Free energy of the Blume–Capel model on the triangular lattice with two types of bond

The infinite triangular lattice has sites A, B and C in each cell (x,y). With a bare letter meaning cell 0, the bonds of type 1 are the translates of A–B, A–B(−1,0), A–B(0,−1), A–C, A–C(0,−1) and A–C(1,−1); those of type 2 are the translates of B–C, B–C(1,0) and B–C(1,−1). Each site has a spin σ = +1, 0 or −1. The Boltzmann weight has a factor (4/3)^(σᵢσⱼ) for each bond of type 1, (1/3)^(σᵢσⱼ) for each bond of type 2 and (1/10)^(σᵢ²) for each site. Z sums these weights on a box of N sites with free boundaries. Bound p = lim (ln Z)/N, which is −βf per site.

Bounds are rounded outwards (lower ones down, upper ones up). Gaps and percentages come from the printed numbers.

Give the states +, 0, − independent probabilities (1/12, 5/6, 1/12) on every site. By Gibbs–Bogoliubov, p is at least any state's entropy plus its mean log weight, here 0.5661 + (1/6) ln(1/10), so p ≥ 0.1823.

Order the sites by y, then x, then letter, and write the weight as a product of one factor W per site, which depends on that site and on a few earlier ones, its shield. Summing over the last site turns its W into a number R(shield), and so on backwards, so each site multiplies Z by between min R and max R. Moving a positive factor from some sites in one W to their translates in another leaves p unchanged, and can make R more even. Each site is numbered 0, and its shield 1, 2, … is the first k of its list, but always includes those before the semicolon, with which it interacts.
A: B(−1,0), C(1,−1), C(0,−1), B(0,−1); C(2,−1), C(−1,0), B(1,−1), C(3,−1)
B: A, C(1,−1); B(−1,0), C(2,−1), B(1,−1), C(−1,0), C(3,−1), B(2,−1)
C: B, A, B(−1,0); C(−1,0), C(2,−1), C(−2,0), B(−2,0), C(3,−1)
Shield states are listed up to reversing all spins.

With nothing moved, only the sites that interact with site 0 matter.
A: W = (4/3)^(σ₀σ₁ + σ₀σ₂ + σ₀σ₃ + σ₀σ₄) · (1/10)^(σ₀²). The 41 sums run from R(++−−) = 2×0.100 + 1 = 1.200 to R(++++) = 0.316 + 1 + 0.032 = 1.348.
B: W = (4/3)^(σ₀σ₁) · (1/3)^(σ₀σ₂) · (1/10)^(σ₀²), so R(++) = 2/45 + 1 + 9/40 = 457/360, R(+0) = 2/15 + 1 + 3/40 = 29/24, R(+−) = 2/5 + 1 + 1/40 = 57/40, R(0+) = 1/30 + 1 + 3/10 = 4/3, R(00) = 2×1/10 + 1 = 6/5.
C: W = (4/3)^(σ₀σ₂) · (1/3)^(σ₀σ₁ + σ₀σ₃) · (1/10)^(σ₀²), so R(+++) = 365/216, R(++0) = R(0++) = 457/360, R(++−) = R(+−−) = R(0+0) = 29/24, R(+0+) = 86/45, R(+00) = R(00+) = 4/3, R(+0−) = R(000) = 2×1/10 + 1 = 6/5, R(+−+) = 1/120 + 1 + 6/5 = 53/24, R(+−0) = R(0+−) = 57/40.
Hence, rounding outwards, 1.200 × 6/5 × 6/5 ≤ e^(3p) ≤ 1.348 × 57/40 × 53/24, and 0.182 ≤ p ≤ 0.482.

At k = 2, move factors from 2 of B to 0 of C; 3,4 of A to 0,1 of C; 1,2 of B to 0,2 of A; 2,3 of C to 0,1 of A and 1,2 of C to 0,1 of B.
A: W = (4/3)^(σ₀σ₁ + σ₀σ₂ + σ₀σ₃ + σ₀σ₄) · (1/10)^(σ₀²) · (23/24)^(σ₃σ₄) · (19/20)^(σ₀σ₂) · (12/13)^(σ₀σ₁). The 41 sums run from R(++−−) = 0.0840 + 0.9583 + 0.1093 ≈ 1.152 to R(+++−) = 0.163 + 1.043 + 0.067 = 1.273.
B: W = (4/3)^(σ₀σ₁) · (1/3)^(σ₀σ₂) · (1/10)^(σ₀²) · (9/10)^(σ₂²) · (20/19)^(σ₁σ₂) · (14/15)^(σ₀σ₁), so R(++) = 0.0393 + 0.9474 + 0.2284 ≈ 1.215, R(+0) = 0.1244 + 1 + 0.0804 ≈ 1.205, R(+−) = 0.319 + 0.855 + 0.023 = 1.197, R(0+) = R(00) = 0.030 + 0.900 + 0.270 = 1.200.
C: W = (4/3)^(σ₀σ₂) · (1/3)^(σ₀σ₁ + σ₀σ₃) · (1/10)^(σ₀²) · (10/9)^(σ₀²) · (24/23)^(σ₀σ₁) · (13/12)^(σ₂σ₃) · (15/14)^(σ₁σ₂), so R(+++) = 0.020 + 1.161 + 0.834 = 2.015, R(++0) = 1.383, R(++−) = 0.153 + 0.989 + 0.079 = 1.221, R(+0+) = 1.971, R(+00) = 1.358, R(+0−) = 1.222, R(+−+) = 1.971, R(+−0) = 1.358, R(+−−) = 1.243, R(0++) = 1.408, R(0+0) = 1.231, R(0+−) = 1.359, R(00+) = 1.370, R(000) = 1.222.
Hence, rounding outwards, 1.151 × 1.197 × 1.220 ≤ e^(3p) ≤ 1.274 × 1.216 × 2.015, and 0.173 ≤ p ≤ 0.380.

At k = 3, move factors from 2 of B to 0 of C; 1 of C to 0 of B; 3 of C to 0 of B; 1,2 of B to 0,2 of A; 2,3 of C to 0,1 of A; 1,2 of C to 0,1 of B and 1,3 of C to 0,3 of B.
A: W = (4/3)^(σ₀σ₁ + σ₀σ₂ + σ₀σ₃ + σ₀σ₄) · (1/10)^(σ₀²) · (14/15)^(σ₀σ₁ + σ₀σ₂). The 41 sums run from R(+−+−) = 2×0.100 + 1 = 1.200 to R(++++) = 0.2753 + 1 + 0.0363 ≈ 1.312.
B: W = (4/3)^(σ₀σ₁) · (1/3)^(σ₀σ₂) · (1/10)^(σ₀²) · (17/18)^(σ₂²) · (9/8)^(2σ₀²) · (15/14)^(−σ₀σ₁ + σ₁σ₂) · (14/11)^(σ₀σ₃), so R(+++) = 1.322, R(++0) = 1.374, R(++−) = 0.042 + 1.012 + 0.393 = 1.447, R(+0+) = 1.280, R(+00) = 1.259, R(+0−) = 1.253, R(+−+) = 1.435, R(+−0) = 1.328, R(+−−) = 0.3273 + 0.8815 + 0.0380 ≈ 1.247, R(0++) = 1.277, R(0+0) = 1.343, R(0+−) = 1.432, R(00+) = 1.261, R(000) = 1.253.
C: W = (4/3)^(σ₀σ₂) · (1/3)^(σ₀σ₁ + σ₀σ₃) · (1/10)^(σ₀²) · (18/17)^(σ₀²) · (8/9)^(σ₁² + σ₃²) · (15/14)^(σ₁σ₂ + σ₂σ₃) · (11/14)^(σ₁σ₃), so R(+++) = 0.011 + 0.713 + 0.509 = 1.233, R(++0) = R(0++) = 1.224, R(++−) = R(+−−) = 1.227, R(+0+) = 1.220, R(+00) = R(00+) = 0.0314 + 0.8889 + 0.2824 ≈ 1.203, R(+0−) = 1.219, R(+−+) = 1.233, R(+−0) = R(0+−) = 1.203, R(0+0) = 1.221, R(000) = 1.212.
Hence, rounding outwards, 1.200 × 1.246 × 1.202 ≤ e^(3p) ≤ 1.312 × 1.447 × 1.234, and 0.195 ≤ p ≤ 0.284.

Next, arbitrary moved factors are optimized for each side separately, the lower one by a local search. The upper bound is then the Markov entropy decomposition, which replaces the entropy per site by that of a site given its shield. Gaps are relative to Δ = p + 0.4364, the gain over uniformly random states, which is 0.643 at the midpoint of the best bounds.
k | shield states | p ≥ | p ≤ | gap/Δ | time
2 | 60 | 0.189 | 0.230 | 6.4% | 0.3 s
3 | 69 | 0.2029 | 0.2116 | 1.4% | 0.3 s
4 | 123 | 0.2056 | 0.2083 | 0.42% | 0.3 s
5 | 366 | 0.2062 | 0.2075 | 0.20% | 0.5 s
6 | 1,095 | 0.20655 | 0.20714 | 0.092% | 2 s
7 | 3,282 | 0.20677 | 0.20691 | 0.022% | 6 s
8 | 9,843 | 0.206810 | 0.206873 | 0.0098% | 32 s

Adding B(−1,0) for B at k = 3 divides the gap by 4.7, while adding C(3,−1) for A, B(2,−1) for B and C(3,−1) for C at k = 8 removes 55% of it. The Bethe approximation, 0.2081, lies 0.19% of Δ above the best upper bound. At k = 5, the upper bound is 0.482 with nothing moved, 0.2569 with one-site factors, 0.2076 with pairs and 0.2075 with triples, as with all factors.

The local distribution that attains the k = 8 upper bound has, uncertified, ⟨σᵢσⱼ⟩ = 0.007 on type 1, ⟨σᵢσⱼ⟩ = −0.055 on type 2 and ⟨σᵢ²⟩ = 0.210, against 0, 0 and 0.167 in the product state. With the weight (1/10)^(σᵢ²) changed to w^(σᵢ²), w = 5/51 gives p ≤ 0.202749 and w = 51/500 gives p ≤ 0.211080. As p is convex in ln w, with slope ⟨σᵢ²⟩, chords to p ≥ 0.206810 prove 0.205 ≤ ⟨σᵢ²⟩ ≤ 0.216, averaged over sites.